Frustrating spins 1/2 and 5/2 on an offset stack of two triangles

Sites 1, 3, 4, 6 have spin s = 5/2; sites 2, 5 have spin s = 1/2. H = Σ J Sᵢ·Sⱼ over 9 bonds:
J = 1 on 1–3, 2–3, 3–4, 3–5, 4–6, 5–6
J = x on 1–2, 2–4, 4–5
As x rises from 0, bound the first point x* at which the ground state's total spin changes.

Bounds are rounded outwards (lower ones down, upper ones up), and the intercepts and slopes of the states' lines are rounded up. Percentages come from the printed bounds.

Write H = A + xB. For x ≤ 0, Lieb–Mattis applies to the sublattices {1,2,4,5} and {3,6}, of spins 2×5/2 + 2×1/2 = 6 and 2×5/2 = 5, so S = 1. Let E be the lowest energy with S = 1, and F that of the other 11 sectors. Certified diagonalization (<0.1 s) gives, at x = 0:
S | multiplets | energy ≥ | slope ⟨B⟩ ≤
0 | 21 | −24.252 | −1.308
1 | 57 | −26.656 | 3.689
2 | 81 | −25.664 | 3.628
3 | 93 | −24.042 | 3.571
4 | 93 | −21.656 | 3.540
The 7 sectors left out have energy ≥ −18.387.

Split B into solvable pieces, with S(…) summing spins:
  S₂·S(1,4) ≥ −(1/2)×(5 + 1) = −3
  S₄·S₅ ≥ −(1/2)×(5/2 + 1) = −1.75
So B ≥ −3 − 1.75 = −4.75. By Weyl, F ≥ −25.664 − 4.75x while E's state at x = 0 gives E ≤ −26.655 + 3.689x, so x* ≥ 0.991/8.439 ≥ 0.117.

E and F are concave, so they lie above their chords and below their states' lines ⟨A⟩ + x⟨B⟩. The spin holds while one of E's lines is under F's chords, and has changed once one of F's lines is under E's chords. A coarse scan first finds the spin changed at x = 0.5, so start there.
x = 0.5: E ≥ −24.87 with line −26.305 + 2.873x, and F ≥ −25.047 (S = 0) with line −24.198 − 1.696x.
  −26.655 + 3.689x minus F's chord is −0.991 at 0 and 0.2365 at 0.5, so x* ≥ 0.5×0.991/1.2275 ≥ 0.403.
  −24.198 − 1.696x minus E's chord is 2.458 at 0 and −0.176 at 0.5, so x* ≤ 0.5×2.458/2.634 ≤ 0.467.
x = 0.45: E ≥ −25.027 with line −26.528 + 3.337x, and F ≥ −24.963 (S = 0) with line −24.202 − 1.687x.
  [0, 0.45] is safe: at worst, at 0.45, −25.026 < −24.963.
  −26.528 + 3.337x minus F's chord is −0.06335 at 0.45 and 0.1875 at 0.5, so x* ≥ 0.45 + 0.05×0.06335/0.25085 ≥ 0.4626.
  −24.198 − 1.696x minus E's chord is 0.0658 at 0.45 and −0.176 at 0.5, so x* ≤ 0.45 + 0.05×0.0658/0.2418 ≤ 0.4637.

So 0.4626 ≤ x* ≤ 0.4637. The width is 0.24% of the lower end, and Weyl's bound reached 25% of that end. To first order in x, S = 0 would cross at (−24.252 + 26.656)/(3.689 + 1.308) ≈ 0.481. Classical spins start to cant near 0.456. Further diagonalization finds a ground state with S = 0 at x = 0.465, 0.5, 1, 1.5 and 2; S = 1 at x = 3, 5 and 10.